A one-dimensional cluster A₂B₂ with contact forces

The real line holds two bosons A of mass 3 and two bosons B of mass 5. H = Σpᵢ²/2mᵢ + Σgᵢⱼδ(xᵢ − xⱼ) over six pairs (ħ = 1), where g(AA) = 1, g(AB) = −4 and g(BB) = −2. Is A₂B₂ stable, and where is the bottom E of its spectrum?

Decimal bounds, including those on the margin of stability, are rounded outwards (lower ones down, upper ones up). Percentages come from the printed bounds.

A pair of reduced mass μ has the cusp exp(−κ|x|), with κ = −μg: κ(AA) = −1 × 3/2 = −3/2, κ(AB) = 4 × 15/8 = 15/2 and κ(BB) = 2 × 5/2 = 5. So AB is bound at −½ × 15/2 × 4 = −15 and B₂ is bound at −½ × 5 × 2 = −5.

Hall–Post: the internal kinetic energy is the sum of the pairs' relative ones with weights (mᵢ + mⱼ)/16, and each weight divides that pair's energy. Dropping the AA repulsion leaves E ≥ −4 × 15/(1/2) − 5/(5/8) = −128.

Barta: E is at least the least Hψ/ψ of any positive ψ. The product ψ of the six cusps cancels every δ, and decays in each gap at the rate a = Σκ of the pairs spanning it. With vᵢ = −∂ᵢ ln ψ/mᵢ, the four orderings up to reflection have
ordering | a | v | Hψ/ψ = −Σ½mv² | probability
AABB | 27/2, 30, 20 | −9/2, −11/2, 2, 4 | −243/8 − 363/8 − 10 − 40 = −503/4 | 0.2288
ABAB | 27/2, 37/2, 20 | −9/2, −1, −1/2, 4 | −243/8 − 5/2 − 3/8 − 40 = −293/4 | 0.3711
ABBA | 27/2, 37/2, 27/2 | −9/2, −1, 1, 9/2 | −243/8 − 5/2 − 5/2 − 243/8 = −263/4 | 0.2749
BAAB | 20, 37/2, 20 | −4, 1/2, −1/2, 4 | −40 − 3/8 − 3/8 − 40 = −323/4 | 0.1252
The least value, in AABB, proves E ≥ −503/4 = −125.7500. The probabilities go as 1/Πa, halved for ABBA and BAAB with no separate mirror image, and averaging with their unrounded values gives E ≤ −84.1411.

The v need not be a gradient. Squaring ∂ᵢ + mᵢvᵢ proves E ≥ −max Σ½mv² whenever the separation speeds of two neighbours, before and after their exchange, add up to at least −2g: −2 for AA, 8 for AB and 4 for BB. The optimum rounds to this, with v reversed and negated in mirror images.
ordering | v | Σ½mv²
AABB | −3.59, −4.59, 1.46, 3.46 | 86.1923
ABAB | −4.89, −1.53, 0.42, 4.21 | 86.29525
ABBA | −5.21, −1, 1, 5.21 | 86.4323
BAAB | −4.14, 0.5, −0.5, 4.14 | 86.448
In ABAB, for instance, AB has 3.36 + 4.64 = 8 with BAAB, BA has 1.95 + 6.05 = 8 with AABB and AB has 3.79 + 4.21 = 8 with ABBA. Hence E ≥ −86.448.

For an upper bound, let the rate in a gap depend freely on the two groups that it separates: a = 14.1 for A–AB₂, 20 for B–A₂B, 27.8 for A₂–B₂ and 20.1 for AB–AB.
ordering | probability | v | Σ½mv² | contacts Σga
AABB | 0.2596 | −4.7, −137/30, 1.56, 4 | 110.5 | 14.1 − 111.2 − 40 = −137.1
ABAB | 0.3591 | −4.7, −1.2, 1/30, 4 | 76.74 | −56.4 − 80.4 − 80 = −216.8
ABBA | 0.2547 | −4.7, −1.2, 1.2, 4.7 | 73.47 | −56.4 − 40.2 − 56.4 = −153
BAAB | 0.1266 | −4, −1/30, 1/30, 4 | 80.00 | −80 + 20.1 − 80 = −139.9
The unrounded entries give E ≤ −85.0395, and sums of 3, 8 and 24 such functions, with identical particles told apart and then symmetrized, give −85.2619, −85.4764 and −85.5539 (0.83 s).

Against E ≤ −85.5539, relative gaps are 50% for Hall–Post, 47% for Barta and 0.89% for the unrounded v, whose bound is −86.3133 (7 ms). Dropping the AA repulsion lowers that to −92.458. Uncertified, the optimum's multipliers (and the trial state) give probability 0.341 (0.360) to ABAB, 0.309 (0.280) to AABB and 0.230 (0.241) to ABBA, the trial state's three likeliest orderings, while ⟨δ⟩ is 5.65 (6.01) for AA, 9.88 (9.79) for AB and 10.08 (10.23) for BB.

The same bound on the fragments gives thresholds of at least −46.0556 for A + AB₂, −30 for AB + AB, at least −27.8150 for B + A₂B and −5 for A₂ + B₂. So A₂B₂ is stable, by at least 39.4983, or about 46% of |E|.